A sum of squares for the XYZ model on a triangle

Each site has a spin ½ with Pauli matrices X, Y, Z, and a string is a product of these. Enclose the lowest eigenvalue E₀ of
  (a) H = X₁X₂ + X₁X₃ + X₂X₃ − 2Y₁Y₂ − 2Y₁Y₃ − 2Y₂Y₃ + 3Z₁Z₂ + 3Z₁Z₃ + 3Z₂Z₃
  (b) H = 2X₁X₂ + 2X₁X₃ + 2X₂X₃ − Y₁Y₂ − Y₁Y₃ − Y₂Y₃ + Z₁Z₂ + Z₁Z₃ + Z₂Z₃

Bounds are rounded outwards (lower ones down, upper ones up). Percentages come from the rounded numbers as printed.

(a) Giving each term its own lowest eigenvalue, E₀ ≥ −18. The aim is to write the energy as a constant plus squares A†A, whose means cannot be negative. H is unchanged by the site permutations (1 2 3) and (1 2). Average the ground state over the group that these generate, and write ≃ between operators that then have equal means. Then H ≃ 3X₁X₂ − 6Y₁Y₂ + 9Z₁Z₂. In A†A, two strings with real coefficients leave a cross term only if they commute, and a relative factor i reverses that. Take
  A₁ = 3 + 10X₂X₃ − 3Y₂Y₃ + 10Z₂Z₃ − 4iZ₁Y₂X₃ − 4iZ₁X₂Y₃
    A₁†A₁ = 250 + 120X₂X₃ − 218Y₂Y₃ + 152Z₂Z₃ + 104Z₁Z₂ + 104Z₁Z₃ ≃ 250 + 120X₁X₂ − 218Y₁Y₂ + 360Z₁Z₂
Let W = A₁†A₁, and compare it with the energy term by term:
operator | coefficient in W | in 40H
X₁X₂ | 120 | 120
Y₁Y₂ | −218 | −240
Z₁Z₂ | 360 | 360
1 | 250 | 0
So 40H ≃ W − 250 − 22Y₁Y₂. As ⟨W⟩ ≥ 0 and no string's mean exceeds 1 in size, E₀ ≥ (−250 − 22)/40 = −34/5 = −6.8.

For an upper bound, take the state (unnormalized, with Z = 1 on ↑):
  3|↑↑↑⟩ − 5|↑↓↓⟩ − 5|↓↑↓⟩ − 5|↓↓↑⟩ on sites 1, 2 and 3, with ⟨X₁X₂⟩ = ⟨X₁X₃⟩ = ⟨X₂X₃⟩ = 5/21, ⟨Y₁Y₂⟩ = ⟨Y₁Y₃⟩ = ⟨Y₂Y₃⟩ = 20/21, ⟨Z₁Z₂⟩ = ⟨Z₁Z₃⟩ = ⟨Z₂Z₃⟩ = −4/21
This gives ⟨H⟩ = 5/21 + 5/21 + 5/21 − 2·(20/21) − 2·(20/21) − 2·(20/21) + 3·(−4/21) + 3·(−4/21) + 3·(−4/21) = −47/7 ≤ −6.7142.

Hence −6.8 ≤ E₀ ≤ −6.7142, a gap of 1.3% of the trial energy's depth below the spectrum's mean (at 0). Numerically (uncertified) E₀ ≈ −6.7178, so the lower bound has 96% of the slack.

(b) Term by term, E₀ ≥ −12. Average as before. Then H ≃ 6X₁X₂ − 3Y₁Y₂ + 3Z₁Z₂. Take
  A₁ = X₂X₃ + 3Y₁Y₂ − 9Z₁Z₂ − 6Z₂Z₃ − 9iY₁Z₂X₃ − 3iZ₁Y₂X₃ − 7iX₁Z₂Y₃
    A₁†A₁ = 266 + 12Y₂Y₃ − 18Y₁Y₂ + 6Z₁Z₂ + 108X₁X₂ + 108X₂X₃ + 264X₁X₃ + 234Z₁Z₃ − 234Y₁Y₃ ≃ 266 − 240Y₁Y₂ + 240Z₁Z₂ + 480X₁X₂
Let W = A₁†A₁:
operator | in W | in 80H
X₁X₂ | 480 | 480
Y₁Y₂ | −240 | −240
Z₁Z₂ | 240 | 240
1 | 266 | 0
So 80H ≃ W − 266. As ⟨W⟩ ≥ 0, E₀ ≥ −3.325.

For an upper bound, take the state:
  3|↑↑↑⟩ − 2|↑↓↓⟩ − 2|↓↑↓⟩ − 2|↓↓↑⟩ on sites 1, 2 and 3, with ⟨X₁X₂⟩ = ⟨X₁X₃⟩ = ⟨X₂X₃⟩ = −4/21, ⟨Y₁Y₂⟩ = ⟨Y₁Y₃⟩ = ⟨Y₂Y₃⟩ = 20/21, ⟨Z₁Z₂⟩ = ⟨Z₁Z₃⟩ = ⟨Z₂Z₃⟩ = 5/21
This gives ⟨H⟩ = 2·(−4/21) + 2·(−4/21) + 2·(−4/21) − 20/21 − 20/21 − 20/21 + 5/21 + 5/21 + 5/21 = −23/7 ≤ −3.2857.

Hence −3.325 ≤ E₀ ≤ −3.2857, a gap of 1.2% of the trial energy's depth below the spectrum's mean (at 0). Numerically E₀ ≈ −3.2915, so the lower bound has 85% of the slack.